Choosing moments to bound the energy of p-divinylbenzene in the Hubbard model

The molecule is C₁₀H₁₀, with the SMILES C=Cc1ccc(C=C)cc1. Its 10 carbons, numbered in that order, have one π orbital each, and the 10 bonds are 1–2–…–8, 9–10, 3–10 and 6–9. The Hamiltonian is H = −Σ tᵢⱼhᵢⱼ + U Σ nᵢ↑nᵢ↓, where hᵢⱼ = Σσ (c†ᵢσ cⱼσ + h.c.) hops along a bond. The hopping tᵢⱼ is 1.1 on 1–2 and 7–8, 0.9 on 2–3 and 6–7, and 1 on the other bonds, with U = 8.

E₀ is the lowest energy of this finite lattice model with 10 π electrons. Which of nine families of constraints raise a lower bound on it most?

Bounds are rounded outwards (lower ones down, upper ones up), and in the table of candidates, shares between 1.5% and 2% are rounded down. Unless stated otherwise, gaps and percentages come from the printed numbers.

The Hückel levels are ±2.185, ±1.646, ±1.083, ±1 and ±0.622, so 10 free electrons close a shell below a gap of 1.244, at a total of −13.07. With the interaction, the best determinant found, which breaks spin symmetry with |n↑ − n↓| up to 0.96, gives E₀ ≤ −2.467, and a Lanczos vector of spin 0 over 63,504 determinants gives E₀ ≤ −3.433. Their difference, 0.966, serves as the correlation energy.

A ground state makes the matrix ⟨A†B⟩ positive semidefinite for A, B in any list of operators, and has ⟨A†(Σnᵢ − 10)⟩ = 0, so the least ⟨H⟩ under these conditions is a lower bound. The first list has 1, cᵢσ, nᵢ, nᵢ↑nᵢ↓, cᵢ↑cᵢ↓, the spins Sᵢ and their adjoints. Averaging over spin rotations, particle–hole conjugation and the four permutations of the atoms that preserve H leaves 87 unknown moments, and the bound is −13.070, which up to rounding is no better than dropping the interaction. No state has the optimal moments found. They make atom 2 empty, single and double with probabilities p₀ = 0.000, p₁ = 1.000 and p₂ = 0.000, for which Cauchy–Schwarz limits √(⟨h₁₂⟩² + ⟨h₂₃⟩²) to √(8p₁)(√p₀ + √p₂) = 0.00, yet they have √(1.859² + 0.724²) = 2.00.

At atom 3 the equations of motion are
  [c₃↑, H] = −0.9c₂↑ − c₄↑ − c₁₀↑ + 8n₃↓c₃↑,
  [n₃↓c₃↑, H] = 8n₃↓c₃↑ − 0.9(n₃↓c₂↑ − S⁻₃c₂↓ + c†₂↓c₃↑c₃↓) − (n₃↓c₄↑ − S⁻₃c₄↓ + c†₄↓c₃↑c₃↓) − (n₃↓c₁₀↑ − S⁻₃c₁₀↓ + c†₁₀↓c₃↑c₃↓).
They suggest some of these nine candidates, each taken together with adjoints, spin-rotated images and i ↔ j:
- Hubbard operators: nᵢ↓cᵢ↑ on the 10 atoms
- bond hops: c†ᵢσ cⱼσ′ on the 10 bonds
- bond pairs: cᵢσ cⱼσ′ on the 10 bonds
- spin-dressed electrons: Sᶻᵢcⱼ↑ + S⁻ᵢcⱼ↓ on the 10 bonds
- charge-dressed electrons: nᵢcⱼ↑ on the 10 bonds
- electron triples: cᵢ↑cᵢ↓cⱼ↑ on the 10 bonds
- assisted hops: Σσ (nᵢ,−σ − ½)c†ᵢσ cⱼσ on the 10 bonds
- distant spin dressings: Sᶻᵢcₖ↑ + S⁻ᵢcₖ↓ on the 12 pairs i, k two bonds apart
- three-site operators: the spin-½ parts of c†cc, one factor per atom, on the 12 connected triples

Each round tries every candidate left. The table gives the share of the remaining gap that it closes, and the best is kept. A row ends when its family is kept. We stop after six rounds. Figures for sets whose bounds aren't printed use unrounded values.

candidate | round 1 | round 2 | round 3 | round 4 | round 5 | round 6
Hubbard operators | 91%
bond hops | 89% | 3% | 17% | 1% | 1% | 1%
bond pairs | 74% | 0% | 0% | 0% | 1.5% | 5%
spin-dressed electrons | 0% | 55%
charge-dressed electrons | 84% | 21% | 3% | 3% | 13%
electron triples | 0% | 0% | 0% | 0% | 1% | 0.2%
assisted hops | 68% | 0% | 0% | 0% | 0.4% | 0.4%
distant spin dressings | 0% | 18% | 55%
three-site operators | 0% | 12% | 48% | 12%

round | added | moments | largest block | seconds for the kept set | E₀ ≥ | gap/correlation energy
1 | Hubbard operators | 111 | 8 | 0.1 | −4.314 | 91%
2 | spin-dressed electrons | 186 | 15 | 0.2 | −3.828 | 41%
3 | distant spin dressings | 327 | 22 | 0.4 | −3.611 | 18%
4 | three-site operators | 984 | 43 | 3.1 | −3.590 | 16%
5 | charge-dressed electrons | 1217 | 50 | 5.0 | −3.569 | 14%
6 | bond pairs | 1225 | 50 | 5.3 | −3.562 | 13%

The spin-dressed electrons work together with the Hubbard operators: they raise the bound by under 0.001 in round 1, but by 0.486 in round 2. Once the Hubbard operators are in, the gain from bond hops falls from 8.532 to 0.024. Leaving one family out of the final set multiplies its gap by 1.63 (Hubbard operators), 3.1 (spin-dressed electrons), 1.21 (distant spin dressings), 1.35 (three-site operators), 1.20 (charge-dressed electrons) and 1.05 (bond pairs).

Here are some uncertified moments of the optima found, beside the symmetry-averaged trial state's. Spin correlations are left out where the energy needn't fix them yet.

moment | round 1 | round 2 | round 6 | trial state
⟨n₁↑n₁↓⟩ | 0.028 | 0.029 | 0.030 | 0.031
⟨n₂↑n₂↓⟩ | 0.043 | 0.041 | 0.040 | 0.039
⟨n₃↑n₃↓⟩ | 0.053 | 0.050 | 0.048 | 0.046
⟨n₄↑n₄↓⟩ | 0.041 | 0.041 | 0.040 | 0.039
⟨h₁₂⟩ | 0.911 | 0.894 | 0.914 | 0.934
⟨h₂₃⟩ | 0.630 | 0.497 | 0.394 | 0.340
⟨h₃₄⟩ | 0.728 | 0.685 | 0.653 | 0.636
⟨h₄₅⟩ | 0.778 | 0.728 | 0.705 | 0.661
⟨S₁·S₂⟩ | – | −0.630 | −0.643 | −0.665
⟨S₂·S₃⟩ | – | −0.321 | −0.179 | −0.135
⟨S₃·S₄⟩ | – | −0.460 | −0.393 | −0.395
⟨S₄·S₅⟩ | – | −0.506 | −0.452 | −0.426

With the multipliers checked in interval arithmetic, the families kept give −3.562 ≤ E₀ ≤ −3.433. For other values of U, here is the bracket with the first list and Hubbard operators, and the share of it that one more family closes.

U | 1 | 2 | 4 | 16
E₀ ≤ | −10.761 | −8.835 | −6.059 | −1.785
E₀ ≥ | −10.852 | −9.140 | −6.788 | −2.397
bond hops | 0% | 1% | 3% | 2%
bond pairs | 0% | 0% | 0% | 0%
spin-dressed electrons | 58% | 59% | 55% | 59%
charge-dressed electrons | 31% | 27% | 22% | 18%
electron triples | 0% | 0% | 0% | 0%
assisted hops | 0% | 0% | 0% | 0%
distant spin dressings | 27% | 26% | 23% | 10%
three-site operators | 19% | 19% | 17% | 6%